Weighted clusters for the spin-1 bilinear-biquadratic model on a bond-depleted square lattice, J = (−1, −1, −1), b = 4

Spins 1 sit on an infinite square lattice with 1/6 of its bonds removed. Its 2D cell has three sites (A1, A2, B), and A1(1,0) is A1 shifted by (1,0) cells. Each cell's five bonds form three symmetry classes:
class 1, J₁ = −1: A1–A1(1,0), A2–A2(1,0) (making chains)
class 2, J₂ = −1: A1–A2(0,1) (making dimers)
class 3, J₃ = −1: A1–B, A2–B (making three-site paths)
H = Σ J [Sᵢ·Sⱼ + b (Sᵢ·Sⱼ)²] counts each bond once, with b = 4 and ħ = 1. Bound the ground-state energy per site, e.

Bounds are rounded outwards (lower ones down, upper ones up). Gaps and percentages come from the printed numbers.

Let c₁, c₂, c₃ be the means of ⟨S·S⟩ over each class and q₁, q₂, q₃ those of ⟨(S·S)²⟩ over each class. Then e = −(2/3)c₁ − (1/3)c₂ − (2/3)c₃ − (8/3)q₁ − (4/3)q₂ − (8/3)q₃. One bond has S·S = −2, −1, 1 at total spin 0, 1, 2, with levels −14, −3, −5. Term by term, e ≥ −(5/3) × 14 > −23.3334.

Any state bounds e from above. These repeat a unit along the given cell vectors, perhaps with commuting or disjoint gates on top, so that interval arithmetic can evaluate them on the infinite lattice.
optimized unit | repeated by | e ≤
three unentangled spins | (1,0) (0,1) | −13.3333
one 10-site and one 8-site cluster | (3,1) (3,−1) | −14.3888
one 10-site and one 8-site cluster joined by two 3-site and six 2-site gates | (3,1) (3,−1) | −14.8393

For Anderson's cluster bound, spread one cell's total couplings, −2 for c₁, −1 for c₂, −2 for c₃, −8 for q₁, −4 for q₂ and −8 for q₃, over the matching terms in a cluster, to make an operator W. Averaged over its symmetry copies, ⟨W⟩ = 3e in the ground state, so e ≥ λ/3 for its lowest eigenvalue λ. The weights can be tuned, and other terms added with weights that cancel over equivalent places, since neither changes that average. These are five of 32 clusters tried with tuned weights, each the best trade-off of bound and simplicity in its size range, except IV, picked as a weaker contrast:
I, A1 with its four neighbours and one further site: A1, A2(0,1), B, A2, A1(1,0), A1(−1,0)
II, A1 with its four neighbours and two further sites: A1, A2(0,1), B, A2, B(0,1), A1(1,0), A1(−1,0)
III, A1 with its four neighbours and three further sites: A1, A2(0,1), B, A2, A1(1,0), A1(−1,0), B(1,0), B(−1,0)
IV, a square with four of its eight neighbours: A1, A1(1,0), A2(1,1), A2(0,1), B, B(1,0), B(0,1), B(1,1)
V, a class-2 bond with its six neighbours and two further sites: A1, A2(0,1), B, B(0,1), A2, A1(0,1), A1(1,0), A1(−1,0), A2(1,1), A2(−1,1)

The table has certified lower bounds on e, with the number of free weights in brackets. The gap is from a row's best bound to the best trial state's energy, relative to 5.9504, that state's depth below the infinite-temperature energy −80/9.
cluster | sites | bonds by class | equal weights | tuned weights | added pair terms | added four-site terms | gap | seconds
I | 6 | 2+1+2 | −16.6766 | −15.8886 (2) | none free | none free | 18% | 0.2
II | 7 | 2+1+3 | −16.8253 | −15.7404 (4) | −15.6868 (6) | none free | 14% | 0.6
III | 8 | 2+1+4 | −16.9761 | −15.7034 (4) | −15.6353 (8) | −15.6352 (11) | 13% | 1
IV | 8 | 2+2+4 | −16.4090 | none free | none free | none free | 26% | <0.1
V | 10 | 4+3+4 | −16.7830 | −15.5081 (4) | none free | not run | 11% | 12
On V, tuned weights close 66% of the gap from −16.7830 and added pair terms none. The 7 sites of II beat the 8 of IV by 0.7222.

Number the sites of V from 1 to 10. Each row's terms share its weight evenly.
for | terms | equal weight | mean in a ground state of that W | tuned weight
c₁ | 1–7, 1–8, 2–9, 2–10 | −2 | −0.937 | −2
c₂ | 1–2 | −1/3 | −0.425 | −2.1
c₂ | 7–9, 8–10 | −2/3 | −1.088 | 1.1
c₃ | 1–3, 2–4 | −1 | −0.273 | −1.8
c₃ | 3–5, 4–6 | −1 | −1.862 | −0.2
q₁ | 1–7, 1–8, 2–9, 2–10 | −8 | 2.743 | −8
q₂ | 1–2 | −4/3 | 2.099 | −5.1
q₂ | 7–9, 8–10 | −8/3 | 2.927 | 1.1
q₃ | 1–3, 2–4 | −4 | 1.822 | −6.7
q₃ | 3–5, 4–6 | −4 | 3.848 | −1.3
Equal weights let q₃ be 1.822 on 1–3 but 3.848 on the equivalent 3–5. Tuning gives these two terms the weights −3.4 and −0.65, and both means become 2.756 in a mixture of the tuned W's lowest states. For total Sᶻ = 0, 1, 2, 3, 4, W's lowest levels are −46.5249, −46.5173, −46.2688, −45.7982, −45.4532, and no other sector goes below the least of them. With these rounded weights, interval Cholesky factorization proves W ≥ −46.5250, so e ≥ −15.5084. The table's −15.5081 comes from a separate certificate, with the weights tuned to seven decimals.

The best lower bound is the table's entry for V with tuned weights, whose certificate isn't printed. So −15.5081 ≤ e ≤ −14.8393, which is 1.5060 to 2.1748 below the unentangled state's −13.3333. Diagonalizing 12 sites with periods (4,0) (0,1) gives an uncertified −15.2692.
uncertified mean | optimum of cluster V | best trial state | difference × coefficient in e
c₁ | −0.5608 | −0.4180 | −0.0952
c₂ | −0.4794 | −0.4415 | −0.0126
c₃ | −0.8931 | −0.7031 | −0.1267
q₁ | 2.3657 | 2.2114 | 0.4115
q₂ | 2.2346 | 2.2507 | −0.0215
q₃ | 2.7560 | 2.5634 | 0.5136
The last column adds up to 0.6691, which differs from cluster V's gap of 0.6688 owing to rounding.

Retuning cluster III, without added terms, at other values of b gives these bounds, beside some of its uncertified means:
b | e ≥ | q₁ | q₂ | q₃
1 | −3.3334 | 1.79 | 1.79 | 1.79
2 | −7.3681 | 2.36 | 2.47 | 2.60
3 | −11.5233 | 2.34 | 2.47 | 2.68
5 | −19.8934 | 2.31 | 2.45 | 2.75
6 | −24.0920 | 2.30 | 2.43 | 2.79
8 | −32.5176 | 2.30 | 2.41 | 2.82
Used as a trial state at another b, the original ground state has energy e + (−(2/3)q₁ − (1/3)q₂ − (2/3)q₃)(b − 4), which can't be below that row's bound. Since e ≤ −14.8393, b = 8 gives (2/3)q₁ + (1/3)q₂ + (2/3)q₃ ≤ (−32.5176 + 14.8393)/(−4) ≤ 4.420 and b = 1 gives (2/3)q₁ + (1/3)q₂ + (2/3)q₃ ≥ (−3.3334 + 14.8393)/3 ≥ 3.835.